He₂³⁺ at a bond length of 3: bounding the mean inverse distance from a nucleus from both sides by a moment bootstrap

An electron moves around two fixed nuclei on the z axis: A, of charge 2, at z = −1.5, and B, of charge 2, at z = 1.5. Its distances are a from A and b from B. E is the ground-state energy. In atomic units, without the constant Coulomb energy between A and B,
  H = −∇²/2 + V, with V = −2/a − 2/b.
Take it as known from a trial state that E ≤ −2.71454. The trial state's other means are not bounds, however. The task is to bound the mean inverse distance from a nucleus in the exact state, without a basis set.

The configurations are |a − b| ≤ 3 ≤ a + b. Let c = (a² + b² − 9)/(2ab), the cosine of the angle between the directions to A and B. The lowest state is unique and has no nodes, so it is a function of a and b that is symmetric in a and b. With Δ = ∇²,
  |∇a|² = 1, |∇b|² = 1, ∇a·∇b = c, Δa = 2/a, Δb = 2/b.
The quantity to bound is the mean of O = 1/(2a) + 1/(2b). In the trial state, which comes from a large variational calculation, this mean is about 1.14 (computed).

Let ψ be the lowest state, ⟨X⟩ the mean of X with weight |ψ|², and g = ∇ ln ψ. For any function f, ⟨f(H − E)⟩ = 0, which after integrating by parts reads
  ⟨f|g|²/2 + f(V − E) − Δf/4⟩ = 0.
For any vector field Y, integrating by parts gives
  ⟨Y·g + div Y/2⟩ = 0,
where div(h∇v) = ∇h·∇v + hΔv. Here Y and ∇f must stay bounded near the charges, have no jumps, and grow at most like a power, so that no boundary term is left. The bootstrap keeps a few of these identities, forgets that they come from a wave function, and allows any probability distribution of the configuration and of g that satisfies them. The bound is the most extreme mean of any allowed distribution. An identity that this distribution already satisfies can't improve it alone. One that it violates may not either, if other distributions tie with it. To prove a bound, add the identities with multipliers, so that f and Y become sums. Completing the square in g gives
  ⟨f(V − E) − Δf/4 + div Y/2 − |Y|²/(2f)⟩ ≤ 0, provided that f ≥ 0.
As f ≥ 0, this stays true with E raised to −2.71454. Call the function in these brackets U. Then if O + U ≥ C everywhere, ⟨O⟩ ≥ C, and if O − U ≤ C everywhere, ⟨O⟩ ≤ C. “Proved” means that this was verified rigorously for all configurations by Bernstein subdivision. Proved bounds are rounded outwards. Limits are for ε → 0⁺, and a vanishing probability can still add to a mean that is large there. The distributions are rounded, so they meet even the kept identities only to within about 3% of their terms.

Each round scans a list of 16 simple identities for single additions, taking each f with its matching Y. It also looks for groups, by adding all the identities up to some degree and, if they gain, dropping the least useful in turn. It sets aside additions that gain too little, are numerically doubtful, or would bring more than 6 new identities or 14 in all. Of the rest it keeps the one with the largest estimate of ln(old gap/new gap)/(n + 1), even if another has a better bound. Here n is the number of identities added, and the gap is to the trial state's mean of O. Any other additions shown are picked afterwards, and only if their bounds are worse and don't nearly tie. The tests on the distributions also come afterwards, and play no part in the choice.

First the lower bound. Start with (1) and (2):
  (1) f = 1: ⟨|g|²⟩/2 − 2⟨1/a⟩ − 2⟨1/b⟩ − E = 0.
  (2) Y = ∇a + ∇b: ⟨∇a·g⟩ + ⟨∇b·g⟩ + ⟨1/a⟩ + ⟨1/b⟩ = 0.
With f = 0.3 and Y = 0.1∇a + 0.1∇b, ⟨O⟩ ≥ 0.74 is proved.

Round 1. Some of the candidate identities:
  (3) f = a² + b²: ⟨(a² + b²)|g|²⟩/2 − 3 − 2⟨a²/b⟩ − 2⟨a⟩ − 2⟨b²/a⟩ − 2⟨b⟩ − E⟨a² + b²⟩ = 0.
  (4) Y = a²∇a + b²∇b: ⟨a²∇a·g⟩ + ⟨b²∇b·g⟩ + 2⟨a⟩ + 2⟨b⟩ = 0.
  (5) Y = a²∇b + b²∇a: ⟨b²∇a·g⟩ + ⟨a²∇b·g⟩ + ⟨a²/b⟩ + ⟨b²/a⟩ + ⟨ac⟩ + ⟨bc⟩ = 0.
  (6) f = ab: ⟨ab|g|²⟩/2 − ⟨a/b⟩/2 − ⟨b/a⟩/2 − 2⟨a⟩ − 2⟨b⟩ − ⟨c⟩/2 − E⟨ab⟩ = 0.
  (7) Y = ab∇a + ab∇b: ⟨ab∇a·g⟩ + ⟨ab∇b·g⟩ + ⟨a(3 + c)⟩/2 + ⟨b(3 + c)⟩/2 = 0.
  (8) f = a + b: ⟨(a + b)|g|²⟩/2 − ⟨1/a⟩/2 − ⟨1/b⟩/2 − 4 − 2⟨a/b⟩ − 2⟨b/a⟩ − E⟨a + b⟩ = 0.
  (9) Y = a∇b + b∇a: ⟨b∇a·g⟩ + ⟨a∇b·g⟩ + ⟨a/b⟩ + ⟨b/a⟩ + ⟨c⟩ = 0.
  (10) Y = a∇a + b∇b: ⟨a∇a·g⟩ + ⟨b∇b·g⟩ + 3 = 0.
Adding identities to those kept so far would give (computed):
  (3), (4) and (5): ⟨O⟩ ≥ 0.970
  (6) and (7): ⟨O⟩ ≥ 0.832
  (8), (9) and (10): ⟨O⟩ ≥ 0.921
Keep (3), (4) and (5). Leaving one of them out would give, for example (computed):
  (3) and (4) alone: ⟨O⟩ ≥ 0.755
  (3) and (5) alone: ⟨O⟩ ≥ 0.965
With f = 0.46 + 0.058a² + 0.058b² and Y = (0.32 + 0.005a² + 0.13b²)∇a + (0.32 + 0.13a² + 0.005b²)∇b, ⟨O⟩ ≥ 0.968 is proved.
The allowed distribution with the smallest ⟨O⟩ is about this one (computed), which no wave function has:
  probability 0.8 at a = 3.099, b = 0.597 (on the side of B), with g = −0.4∇a − 1.51∇b
  probability 0.2 at a = 2.2, b = 0.8 (between A and B, on the side of B), with g = −0.549∇a − 1.22∇b
  probability 0.24ε² at a = 1/ε + 3, b = 1/ε (far away, on the axis, on the side of B), with g = −1.16∇a − 1.16∇b

Round 2. Some of the candidate identities, tested on this distribution with E = −2.71454:
  (6) as above.
    Here the left side is 2.76 − 2.35 − 0.11 − 5.84 − 1.28 − 0.004 + 5.62 ≈ −1.20.
  (7) as above.
    Here the left side is −1.49 − 3.18 + 4.48 + 0.94 ≈ 0.75.
  (11) f = a³ + b³: ⟨(a³ + b³)|g|²⟩/2 − 3⟨a⟩ − 3⟨b⟩ − 2⟨a³/b⟩ − 2⟨a²⟩ − 2⟨b³/a⟩ − 2⟨b²⟩ − E⟨a³ + b³⟩ = 0.
    Here the left side tends to +∞.
  (12) Y = a³∇a + b³∇b: ⟨a³∇a·g⟩ + ⟨b³∇b·g⟩ + 5⟨a²⟩/2 + 5⟨b²⟩/2 = 0.
    Here the left side tends to −∞.
  (13) Y = a²b∇b + ab²∇a: ⟨ab²∇a·g⟩ + ⟨a²b∇b·g⟩ + 3⟨a²⟩/2 + 3⟨b²⟩/2 + 2⟨abc⟩ = 0.
    Here the left side tends to −∞.
  (14) Y = a²b∇a + ab²∇b: ⟨a²b∇a·g⟩ + ⟨ab²∇b·g⟩ + 4⟨ab⟩ + ⟨a²c⟩/2 + ⟨b²c⟩/2 = 0.
    Here the left side tends to −∞.
  (8) as above.
    Here the left side is 4.21 − 0.17 − 0.80 − 4.00 − 9.41 − 0.45 + 9.66 ≈ −0.96.
  (9) as above.
    Here the left side is −0.27 − 4.30 + 4.70 + 0.23 + 0.008 ≈ 0.37.
  (10) as above.
    Here the left side is −1.67 − 0.88 + 3.00 ≈ 0.45.
Adding identities to those kept so far would give (computed):
  (6), (7), (11), (12), (13) and (14): ⟨O⟩ ≥ 1.050
  (6) and (7): ⟨O⟩ ≥ 0.981
  (8), (9) and (10): ⟨O⟩ ≥ 0.989
  (9): ⟨O⟩ ≥ 0.978
  (10): ⟨O⟩ ≥ 0.988
Keep (6), (7), (11), (12), (13) and (14). Leaving one of them out would give, for example (computed):
  (6), (7), (11), (12) and (14) alone: ⟨O⟩ ≥ 1.005
  (6), (7), (11), (12) and (13) alone: ⟨O⟩ ≥ 1.004
With f = 0.539 − 0.1187a² + 0.3ab − 0.1187b² + 0.02a³ + 0.02b³ and Y = (0.334 − 0.13a² + 0.3ab − 0.04b² + 0.03a³ − 0.08a²b + 0.09ab²)∇a + (0.334 − 0.04a² + 0.3ab − 0.13b² + 0.09a²b − 0.08ab² + 0.03b³)∇b, ⟨O⟩ ≥ 1.047 is proved.
One more round was tried, but did not end in a better proved bound.

Now the upper bound. Start with (1) and (2).
With f = 0.25 and Y = ∇a + ∇b, ⟨O⟩ ≤ 7.4 is proved.

Round 1. Adding identities to those kept so far would give (computed):
  (8) and (9): ⟨O⟩ ≤ 1.8
Keep (8) and (9). Leaving one of them out would give, for example (computed):
  (8) alone: no gain (meaning under about 1% of what is left to gain)
With f = −0.37 + 0.3a + 0.3b and Y = (0.06 + 0.6b)∇a + (0.06 + 0.6a)∇b, ⟨O⟩ ≤ 1.86 is proved.
The allowed distribution with the largest ⟨O⟩ is about this one (computed), which no wave function has:
  probability 0.6 at a = 3.51, b = 0.51 (on the axis, on the side of B), with g = −0.44∇a − 2.59∇b
  probability 0.4 at a = 2.815, b = 0.185 (between A and B, on the side of B), with g = −0.32∇a − 3.3∇b

Round 2. Some of the candidate identities, tested on this distribution with E = −2.71454:
  (3) as above.
    Here the left side is 48.8 − 3.0 − 63.3 − 6.5 − 0.10 − 0.8 + 29.1 ≈ 4.2.
  (4) as above.
    Here the left side is −13.0 − 0.5 + 6.5 + 0.8 ≈ −6.2.
  (6) as above.
    Here the left side is 5.86 − 5.11 − 0.06 − 6.46 − 0.76 − 0.10 + 3.48 ≈ −3.15.
  (7) as above.
    Here the left side is −2.63 − 3.88 + 5.34 + 0.69 ≈ −0.48.
  (11) as above.
    Here the left side is 159 − 10 − 1 − 198 − 21 − 0.05 − 0.3 + 95 ≈ 24.
  (15) Y = a³∇b + b³∇a: ⟨b³∇a·g⟩ + ⟨a³∇b·g⟩ + ⟨a³/b⟩ + ⟨b³/a⟩ + 3⟨a²c⟩/2 + 3⟨b²c⟩/2 = 0.
    Here the left side is −0.2 − 105 + 99 + 0.02 + 6 + 0.2 ≈ 0.02.
  (12) as above.
    Here the left side is −52.0 − 0.2 + 26.4 + 0.4 ≈ −25.4.
  (5) as above.
    Here the left side is −0.4 − 31.8 + 31.6 + 0.05 + 1.0 + 0.2 ≈ 0.7.
  (10) as above.
    Here the left side is −3.03 − 1.15 + 3.00 ≈ −1.18.
Adding identities to those kept so far would give (computed):
  (6) and (7): no gain
  (11), (12) and (15): ⟨O⟩ ≤ 1.44
  (3), (4) and (5): ⟨O⟩ ≤ 1.42
  (10): ⟨O⟩ ≤ 1.61
Keep (3), (4) and (5). Leaving one of them out would give, for example (computed):
  (3) and (4) alone: ⟨O⟩ ≤ 1.53
  (3) and (5) alone: ⟨O⟩ ≤ 1.44
With f = 0.085 − 0.1a − 0.1b + 0.16a² + 0.16b² and Y = (0.17 + 0.01b + 0.03a² + 0.3b²)∇a + (0.17 + 0.01a + 0.3a² + 0.03b²)∇b, ⟨O⟩ ≤ 1.43 is proved.
The allowed distribution with the largest ⟨O⟩ is about this one (computed), which no wave function has:
  probability 0.805 at a = 2.903, b = 0.585 (on the side of B), with g = −0.47∇a − 2.4∇b
  probability 0.13 at a = 3.9, b = 0.9 (on the axis, on the side of B), with g = −0.41∇a − 2.21∇b
  probability 0.065 at a = 2.61, b = 0.39 (between A and B, on the side of B), with g = −0.47∇a − 2.5∇b
  probability 0.82ε at a = 3 + ε, b = ε (at B), with g = −0.36∇a − 2.37∇b

Round 3. Some of the candidate identities, tested on this distribution with E = −2.71454:
  (10) as above.
    Here the left side is −1.70 − 1.47 + 3.00 ≈ −0.17.
  (7) as above.
    Here the left side is −1.48 − 4.57 + 4.61 + 0.95 ≈ −0.49.
  (6) as above.
    Here the left side is 5.69 − 3.73 − 0.10 − 6.03 − 1.23 − 0.005 + 5.13 ≈ −0.28.
Adding identities to those kept so far would give (computed):
  (10): ⟨O⟩ ≤ 1.250
  (7): ⟨O⟩ ≤ 1.373
  (6) and (7): ⟨O⟩ ≤ 1.290
Keep (10). With f = 2.975 − 0.979a − 0.979b + 0.18a² + 0.18b² and Y = (2.865 − 1.8a + 0.004b + 0.3a² + 0.05b²)∇a + (2.865 + 0.004a − 1.8b + 0.05a² + 0.3b²)∇b, ⟨O⟩ ≤ 1.253 is proved.
The allowed distribution with the largest ⟨O⟩ is about this one (computed), which no wave function has:
  probability 0.751 at a = 2.815, b = 0.601 (on the side of B), with g = −0.17∇a − 2.05∇b
  probability 0.14 at a = 3.85, b = 0.85 (on the axis, on the side of B), with g = −0.36∇a − 1.97∇b
  probability 0.073 at a = 3.1, b = 0.1 (on the axis, on the side of B), with g = −0.11∇a − 2.02∇b
  probability 0.036 at a = 2.9, b = 2.9 (in the midplane), with g = −1.85∇a − 1.85∇b

Round 4. Some of the candidate identities, tested on this distribution with E = −2.71454:
  (7) as above.
    Here the left side is −1.60 − 4.50 + 4.66 + 1.06 ≈ −0.38.
  (6) as above.
    Here the left side is 5.41 − 3.23 − 0.11 − 5.97 − 1.36 − 0.04 + 5.58 ≈ 0.28.
  (16) f = a²b + ab²: ⟨(a²b + ab²)|g|²⟩/2 − ⟨a²/b⟩/2 − 3⟨a⟩/2 − ⟨b²/a⟩/2 − 3⟨b⟩/2 − 2⟨a²⟩ − 4⟨ab⟩ − ⟨ac⟩ − 2⟨b²⟩ − ⟨bc⟩ − E⟨a²b + ab²⟩ = 0.
    Here the left side is 23.7 − 9.7 − 4.5 − 0.1 − 1.0 − 18.1 − 8.2 − 0.4 − 1.4 − 0.08 + 22.6 ≈ 2.8.
  (14) as above.
    Here the left side is −5.70 − 4.83 + 8.22 + 0.83 + 0.09 ≈ −1.39.
  (13) as above.
    Here the left side is −3.1 − 13.8 + 13.5 + 1.0 + 0.7 ≈ −1.7.
Adding identities to those kept so far would give (computed):
  (7): ⟨O⟩ ≤ 1.247
  (6), (7), (14) and (16): ⟨O⟩ ≤ 1.188
  (6) and (7): ⟨O⟩ ≤ 1.231
  (13), (14) and (16): ⟨O⟩ ≤ 1.245
Keep (6), (7), (14) and (16). Leaving one of them out would give, for example (computed):
  (6), (14) and (16) alone: ⟨O⟩ ≤ 1.243
  (6), (7) and (16) alone: ⟨O⟩ ≤ 1.231
With f = −0.9243 + 1.131a + 1.131b − 0.059a² − 1.07ab − 0.059b² + 0.09a²b + 0.09ab² and Y = (−0.18 + 0.5a + 1.217b − 0.09a² − 0.96ab + 0.03b² + 0.16a²b)∇a + (−0.18 + 1.217a + 0.5b + 0.03a² − 0.96ab − 0.09b² + 0.16ab²)∇b, ⟨O⟩ ≤ 1.191 is proved.

Together, 1.047 ≤ ⟨O⟩ ≤ 1.191.